Stability against breakup of an exciton on a neutral donor with hole mass 1 and electron masses 1.5 and 1 in a plane

Four point charges move in a continuous plane, with H = Σ pᵢ²/2mᵢ + Σᵢ<ⱼ qᵢqⱼ/rᵢⱼ and ħ = 1. Particles 1 to 4 have charges +1, −1, +1, −1 and masses ∞, 1.5, 1, 1. E is the bottom of the spectrum. Labels such as 12 name groups of particles. Is there a bound state, and by how much?

All bounds are rounded outwards (lower ones down, upper ones up), with T and the required −V rounded up. Percentages come from the printed numbers and, except the first trial function's, are rounded down.

By the HVZ theorem the continuum starts at the lowest breakup into two fragments. A trial energy proves binding only against lower bounds on those. A fragment with no attraction counts as 0, and a pair with attraction −g/r and ν = 1/mᵢ + 1/mⱼ has −2g²/ν. Triples are bounded below by a verified local energy (Barta) or by their pairs. Upper bounds come from Gaussians or from their own breakups. Rounded outwards:
12: g = 1, ν = 2/3, energy −3
14: g = 1, ν = 1, energy −2
23: g = 1, ν = 5/3, energy −1.2
34: g = 1, ν = 2, energy −1
123: [−3.0078, −3.0000], not shown to be below its pair 12
124: [−3.0434, −3.0247], at least 0.82% below its pair 12
134: [−2.0113, −2.0045], at least 0.22% below its pair 14
234: [−1.2688, −1.2592], at least 4.9% below its pair 23

The breakups are:
fragments | their charges | energy
12 + 34 | 0, 0 | −4
14 + 23 | 0, 0 | −3.2
124 + 3 | −1, +1 | [−3.0434, −3.0247]
123 + 4 | +1, −1 | [−3.0078, −3.0000]
134 + 2 | +1, −1 | [−2.0113, −2.0045]
234 + 1 | −1, +1 | [−1.2688, −1.2592]
13 + 24 | +2, −2 | 0
The lowest is 12 + 34.

A first trial function is exp(−Σ aᵢⱼrᵢⱼ²), with a₁₂ = 3.5, a₁₄ = 0.011, a₂₃ = 0.0038, a₃₄ = 0.39 and the rest zero. Its kinetic energy is Σaν ≈ (3.5 × 2/3 + 0.011 × 1 + 0.0038 × 5/3 + 0.39 × 2) ≈ 3.13. Each ⟨1/r⟩ is √(2π/Ω), where Ω is the pair's resistance in a network of conductances aᵢⱼ: Ω₁₂ = 0.2855, Ω₁₃ = 68.99, Ω₁₄ = 67.75, Ω₂₃ = 69.13, Ω₂₄ = 67.89, Ω₃₄ = 2.546. The potential energy is −4.691 + 0.3018 − 0.3045 − 0.3015 + 0.3042 − 1.571 ≈ −6.26. The total, about −3.13, is 22% short of −4.0000.

Sums of such Gaussians, with every aᵢⱼ locally optimized as a random search adds terms, under a growing cap on their widths, give in ball arithmetic the upper bounds U. Margins are relative, and rounded down.
Gaussians | U | margin below −4.0000 | seconds
1 | −3.13 | −21.8% | 0.06
3 | −3.78 | −5.50% | 0.2
8 | −3.96 | −1.00% | 0.6
20 | −4.0792 | 1.98% | 1.2
60 | −4.1221 | 3.05% | 2.7
200 | −4.1273 | 3.18% | 11

U first passes −4.0000 with 20 Gaussians. The system is bound, by at least 0.127. A separate splitting of H into triples gives E ≥ −4.745, so the binding energy is at most 0.745.

In the last trial state (⟨1/r⟩ is rounded so as to raise the energy, and ⟨r⟩ is uncertified):
pairs | qᵢqⱼ | ⟨1/r⟩ | ⟨r⟩ | ⟨r⟩ of the pair alone
12 | −1 | 5.4233 | 0.390 | 0.333
13 | +1 | 1.2852 | 1.26 | –
14 | −1 | 2.0683 | 1.10 | 0.500
23 | −1 | 1.5159 | 1.26 | 0.833
24 | +1 | 1.4083 | 1.22 | –
34 | −1 | 1.9403 | 0.998 | 1.00
Its potential energy is thus V ≤ −8.2543, and its kinetic energy is found to be T ≤ 3.8794/m₂ + 0.63162/m₃ + 0.90949/m₄. For other masses the same state, best dilated, gives E ≤ −V²/(4T). That proves binding if it's below each breakup whose fragments don't have opposite charges, since a 1/r tail binds any that do. For example:
change | T | E ≤ | those breakups ≥ | verdict
m₂ × 0.5 | 6.7137 | −2.537 | −2.858 (14 + 23) | undecided
m₂ × 0.9 | 4.4148 | −3.858 | −3.700 (12 + 34) | bound
m₂ × 1.1 | 3.8923 | −4.376 | −4.300 (12 + 34) | bound
m₂ × 2 | 2.8343 | −6.009 | −7.000 (12 + 34) | undecided
m₃ × 0.5 | 4.7590 | −3.579 | −3.667 (12 + 34) | undecided
m₃ × 0.9 | 4.1976 | −4.057 | −3.948 (12 + 34) | bound
m₃ × 1.1 | 4.0700 | −4.185 | −4.048 (12 + 34) | bound
m₃ × 2 | 3.8116 | −4.468 | −4.334 (12 + 34) | bound
m₄ × 0.5 | 5.0369 | −3.381 | −3.667 (12 + 34) | undecided
m₄ × 0.9 | 4.2285 | −4.028 | −3.948 (12 + 34) | bound
m₄ × 1.1 | 4.0447 | −4.211 | −4.048 (12 + 34) | bound
m₄ × 2 | 3.6727 | −4.637 | −5.200 (14 + 23) | undecided
At the original masses it's enough that −V ≥ 8.1265 > √(4 × 4.1274 × 4.0000). The repulsions add up to at most 2.694 and can only raise thresholds, so they could all be 4.7% stronger.